Two-dimensional He⁺ at 0.3 bohr from a hard wall, in an electric field of 30: a lower bound from the local energy, built term by term

An electron moves in the xz plane at distance r from a nucleus of charge 2 fixed at the origin. An electric field of 30 is parallel to z. A hard wall confines it to z ≥ −0.3. E is the ground-state energy. In atomic units
  H = −∇²/2 + V, with V = 30z − 2/r.
A large variational calculation gives E ≈ −4.0344 (computed). The task is to prove a lower bound without a basis set.

The configurations are |z| ≤ r with z ≥ −0.3. The lowest state is unique and has no nodes, so it is a function of r and z. With Δ = ∇²,
  |∇r|² = 1, |∇z|² = 1, ∇r·∇z = z/r, Δr = 1/r, Δz = 0.

The local energy of φ = exp(−S) is
  W = Hφ/φ = V + ΔS/2 − |∇S|²/2.
For any state ψ of this form, integration by parts gives ⟨ψ|H − W|ψ⟩ = ∫|∇ψ − ψ∇φ/φ|²/2 ≥ 0, so E ≥ inf W (Barta's inequality). Here S must be finite inside the region. It may have cusps, but no kink across a line, which would add a delta function to W. W is concave in the coefficients of S, so optimizing them is a convex problem with one constraint for each configuration, and only a few constraints are active. Adding a multiple of f to S changes W at the rate Δf/2 − ∇S·∇f. It can raise the best bound by at most its coefficient times the sum of these rates, weighted by the active constraints' Lagrange multipliers. Limits are for ε → 0⁺. Where W diverges, the constraint is that its leading coefficient is not negative, and the rates are those of that coefficient. The rates use the printed coefficients. Multipliers and optimized values are only computed. The multipliers add up to 1, apart from those where W diverges, and negligible ones are left out. “Proved” means that W ≥ the bound, with its denominators cleared, was verified rigorously for all configurations by Bernstein subdivision. Proved bounds are rounded down, and the gaps and their percentages come from the bounds and E as printed.

Start with S = αr + βz + γ ln(0.3 + z), for which
  W = (α − 4)/(2r) − α²/2 + 30z − γ/(2(0.3 + z)²) − (β + γ/(0.3 + z))²/2 − αz(β + γ/(0.3 + z))/r.
With γ = −0.7, β = 2.67 and α = 4, E ≥ −7 is proved, which leaves a gap of 3.0 to the computed E.
At the optimum, the active constraints are:
  (1) r = 0.11, z = 0.11 (along +z): multiplier 0.56
  (2) r = 0.16, z = −0.16 (along −z): multiplier 0.44
  (3) r = ε, z = 0 (at the origin, at 90° to +z): εW → α/2 − 2, multiplier 3.2
Constraint (1) lies on r = z, where
  W = (α − 4)/(2z) + 30z − γ/(2(0.3 + z)²) − (α + β + γ/(0.3 + z))²/2.

Each new term comes from a scan of simple ones, with constants sized from the variational wave function. Every candidate in turn is added, with all the coefficients roughly optimized, and one is picked by how much of the gap it closes, with a penalty for a long Δf. The other candidates shown are sampled afterwards, favouring those that gain, but leaving out any that beat it or nearly tie. Pairs of the candidates shown are tried too, though some may be skipped. A pair is kept only if it looks clearly better than those tried that include the term picked and have no tiny coefficient. The search also tries dropping a term that it added earlier, or changing any constant in it. These tries are reported only when they are adopted.

Round 1. About 40 candidates are tried for a term δf, including these:
  f = ln(1.3 + z), Δf = −1/(1.3 + z)².
  f = ln(0.1 + r + z), Δf = 1/(r(0.1 + r + z)) − 2/(0.1 + r + z)² − 2z/(r(0.1 + r + z)²).
  f = ln(0.2 + r + z), Δf = 1/(r(0.2 + r + z)) − 2/(0.2 + r + z)² − 2z/(r(0.2 + r + z)²).
  f = z², Δf = 2. It makes ε²W → −2δ² at r = 1/ε, z = 1/ε, so δ = 0.
  f = z²/(0.05 + r²), Δf = 2/(0.05 + r²) − 12z²/(0.05 + r²)² + 8r²z²/(0.05 + r²)³.
  f = ln(0.05 + z²), Δf = 2/(0.05 + z²) − 4z²/(0.05 + z²)².
  f = z/(0.2 + r²), Δf = −200z/(1 + 5r²)³.
With all the coefficients optimized again:
  f | rates at (1), (2), (3) | weighted sum | best δ | bound
  ln(1.3 + z) | −3.8, 5.2, 0 | 0.16 | 10 | −6.09
  ln(0.1 + r + z) | −36, 31, 5 | 9.5 | 0.0059 | −6.91
  ln(0.2 + r + z) | −24.1, 15.6, 2.5 | 1.4 | no gain (meaning under about 1% of what is left to gain)
  z²/(0.05 + r²) | −14, −25, 0 | −19 | −0.13 | −5.47
  ln(0.05 + z²) | −7.8, −23, 0 | −14 | −0.14 | −5.73
  z/(0.2 + r²) | −30, 33, 0 | −2.3 | −0.095 | −6.82
Keep z²/(0.05 + r²), so that S = αr + βz + γ ln(0.3 + z) + δz²/(0.05 + r²).
With δ = −0.13, γ = −0.88, β = 3.14 and α = 4.16, E ≥ −5.48 is proved, which leaves a gap of 1.4.
At the optimum, the active constraints are:
  (1) r = 0.08, z = 0.046 (at 55° to +z): multiplier 0.75
  (2) r = 0.193, z = −0.193 (along −z): multiplier 0.24
  (3) r = 0.055, z = 0.055 (along +z): multiplier 0.01
Constraint (2) lies on r = −z, where
  W = (4 − α)/(2z) + 30z + δ/(0.05 + z²) − 6δz²/(0.05 + z²)² + 4δz⁴/(0.05 + z²)³ − γ/(2(0.3 + z)²) − (α − β − 2δz/(0.05 + z²) + 2δz³/(0.05 + z²)² − γ/(0.3 + z))²/2.

Round 2. About 40 candidates are tried for a term ηf, including these:
  f = z/(0.5 + r), Δf = 2z/(0.5 + r)³ − 3z/(r(0.5 + r)²).
  f = z²/(0.2 + r²), Δf = 2/(0.2 + r²) − 12z²/(0.2 + r²)² + 8r²z²/(0.2 + r²)³.
  f = ln(0.5 + r + z), Δf = 1/(r(0.5 + r + z)) − 2/(0.5 + r + z)² − 2z/(r(0.5 + r + z)²).
  f = ln(0.2 + r²), Δf = 20/(1 + 5r²)².
  f = ln(0.02 + z²), Δf = 2/(0.02 + z²) − 4z²/(0.02 + z²)².
  f = r² − z², Δf = 2. It makes ε²W → −2η² at r = 1/ε, z = 0, so η = 0.
  f = z³/r², Δf = 6z/r² − 8z³/r⁴.
With all the coefficients optimized again:
  f | rates at (1), (2), (3) | weighted sum | best η | bound
  z/(0.5 + r) | −6.5, 12, −12 | −2.1 | −0.19 | −5.06
  z²/(0.2 + r²) | 3.35, −11.6, 2.05 | −0.25 | −0.49 | −5.42
  ln(0.5 + r + z) | −5.5, 5.2, −5.4 | −2.9 | −0.17 | −5.00
  ln(0.2 + r²) | 6.0, −7.4, 7.2 | 2.8 | 0.13 | −5.17
  ln(0.02 + z²) | 25, −65, 10 | 3.3 | 0.047 | −5.32
  z³/r² | 11, 14, −23 | 11 | 0.0072 | −5.44
Keep ln(0.5 + r + z), so that S = αr + βz + γ ln(0.3 + z) + δz²/(0.05 + r²) + η ln(0.5 + r + z).
With η = −0.17, δ = −0.13, γ = −0.87, β = 3.4 and α = 4.36, E ≥ −5.04 is proved, which leaves a gap of 1.0.

So far, S = 4.36r + 3.4z − 0.87 ln(0.3 + z) − 0.13z²/(0.05 + r²) − 0.17 ln(0.5 + r + z)
gives E ≥ −5.04. The gap is 34% of the first one.

The search went further. Those steps are left out, as each gained little or was not proved, but they did lead to a better bound. The best one proved is E ≥ −4.68, which leaves a gap of 0.65, and comes from
  S = 4.134r + 3.112z − ln(0.3 + z) − 0.122z²/(0.05 + r²) − 0.067 ln(0.5 + r + z) − 0.16/(0.6 + z) + 0.08z³/(0.05 + r)² + 0.2r²/(0.2 + r).